Lower bounds from spin-reflection positivity for an acyclic C₇H₉ radical in the Pariser–Parr–Pople model

The molecule is C₇H₉, with the SMILES [CH2]C(=C)C=CC=C. Its seven carbons, numbered in that order, have one π orbital each, and the six bonds are 1–2–3, 4–5–6–7 and 2–4. The Hamiltonian is H = −t Σ hᵢⱼ + U Σ nᵢ↑nᵢ↓ + Σ Vᵢⱼ(nᵢ − 1)(nⱼ − 1), where hᵢⱼ = Σσ (c†ᵢσ cⱼσ + h.c.) hops along a bond. Here t = 2.4 eV and U = 8 eV. The geometry is idealized as flat, with bonds of 1.4 Å and 120° angles; 1–2–4–5, 2–4–5–6 and 4–5–6–7 are trans. The last sum has each pair of atoms once. At r Å apart, Vᵢⱼ is the screened form U/(2√(1 + 0.6117r²)) rounded to 0.01 eV, which at the shortest distances gives 2.70 eV at 1.40 Å, 1.87 eV at 2.42 Å and 1.66 eV at 2.80 Å.

E(M) is the lowest energy of this finite lattice model with seven π electrons and Sᶻ = M, that is, with total spin at least M. We certify these energies and the spin gap.

Bounds are rounded outwards (lower ones down, upper ones up), unless marked ≈. Differences and percentages come from the printed numbers, and errors marked < are rounded up.

Atoms 1, 3, 4 and 6 form one sublattice, against three in the other, and we start from half the difference, M = 1/2. Exchange particles and holes for the down spins, with a sign on one sublattice. A state becomes a 35×35 matrix W, indexed by the occupations a of four up electrons and b of four down holes. H acts as L(W) = TW + WT + D∘W, where T is the spinless hopping, ∘ multiplies entries, and D(a, b) = ½Σᵢⱼ Vᵢⱼ(aᵢ − bᵢ)(aⱼ − bⱼ) with Vᵢᵢ = 8 eV. Moving one electron from atom 1 to 2 costs D = 8 − 2.7 = 5.3 eV. The matrix V has no eigenvalue below 4.74 eV, so the cross term −a·Vb is minus a Gram matrix.

Replacing a Hermitian W by |W| can't raise that term and changes no other, so some lowest state has W₀ ⪰ 0 (Lieb). If W ≻ 0 and L(W) ⪰ eW, then E(1/2) tr(W₀W) = tr(W₀L(W)) ≥ e tr(W₀W). This matrix form of Barta's bound needs only 35×35 factorizations for 1,225 amplitudes. The Hückel levels are ±4.636, ±3.394, ±1.242 and 0 eV. W = 1 has L(W) = 2T, so the lowest four give e ≈ 2×(−9.272) = −18.544 eV. The best determinant found gives −10.36211 eV and a converged Lanczos vector −11.55275 eV. Errors below are measured from the latter, as shares of the correlation energy between the two, 1.19064 eV.

The matrix exp(−βT) is a projected spin-density-wave state, and multiplying its entries by exp(−gD), a Jastrow factor, keeps it positive (β and g are in 1/eV). With tr W² = 1 and δ = 10⁻⁷ added to the diagonal, the largest e and the Rayleigh quotient bracket E(1/2) (a dash is below −100):

β | g = 0 | g = 0.02 | g = 0.05 | g = 0.07 | g = 0.1
0.2 | [−13.1, −9.5] | [−13.3, −9.2] | [−13.8, −8.5] | [−14.1, −8.0] | [−14.6, −7.2]
0.4 | [−94, −10.71] | [−32, −10.89] | [−12.37, −10.87] | [−12.41, −10.69] | [−12.9, −10.1]
0.5 | [–, −10.59] | [−51, −10.93] | [−15.2, −11.13] | [−12.11, −11.08] | [−12.50, −10.75]
1 | [–, −9.9] | [−97, −10.56] | [−31, −11.14] | [−22, −11.33] | [−16.9, −11.33]
2 | [–, −9.6] | [–, −10.3] | [−55, −10.98] | [−43, −11.23] | [−32, −11.32]
5 | [–, −9.5] | [–, −10.2] | [−81, −10.92] | [−58, −11.18] | [−41, −11.29]

The best lower bound here, at β = 0.5 and g = 0.07, errs by 47%, and the best upper bound, at β = 1 and g = 0.07, by 19%. The latter state's own lower bound is worse than that of W = 1. Lanczos vectors grown from W = 1 needn't be positive, so δ is tuned for their lower bounds.

steps | least eigenvalue of W | δ | E(1/2) ≥ | error | E(1/2) ≤ | error
4 | −0.02 | 0.1 | −12.86 | 110% | −10.543 | 85%
8 | −0.002 | 0.1 | −13.03 | 124% | −11.444 | 9.1%
12 | −9×10⁻⁴ | 0.01 | −12.33 | 65% | −11.5486 | 0.35%
16 | 3×10⁻⁴ | 0.003 | −11.81 | 22% | −11.55243 | 0.027%
24 | 10⁻⁴ | 10⁻⁴ | −11.5602 | 0.63% | −11.55275 | <0.0009%

After 60 Lanczos steps, W's eigenvalues begin 0.905, 0.272, 0.205, 0.173 and 0.123. With δ = 10⁻⁷ it proves −11.55276 ≤ E(1/2) ≤ −11.55275 eV, in 0.04 s. Other sectors go the same way.

M | size of W | free electrons | E(M) ≥ | E(M) ≤ | E(M) − E(M − 1)
1/2 | 35 | −18.544 | −11.5528 | −11.5527 | –
3/2 | 21 | −16.060 | −10.0953 | −10.0952 | [1.4574, 1.4576]
5/2 | 7 | −9.272 | −5.7348 | −5.7347 | [4.3604, 4.3606]
7/2 | 1 | 0.000 | 0.0000 | 0.0000 | [5.7347, 5.7348]

So the ground state is a doublet, and the lowest state of higher spin is 1.4574 to 1.4576 eV above it, against 2.484 eV for free electrons.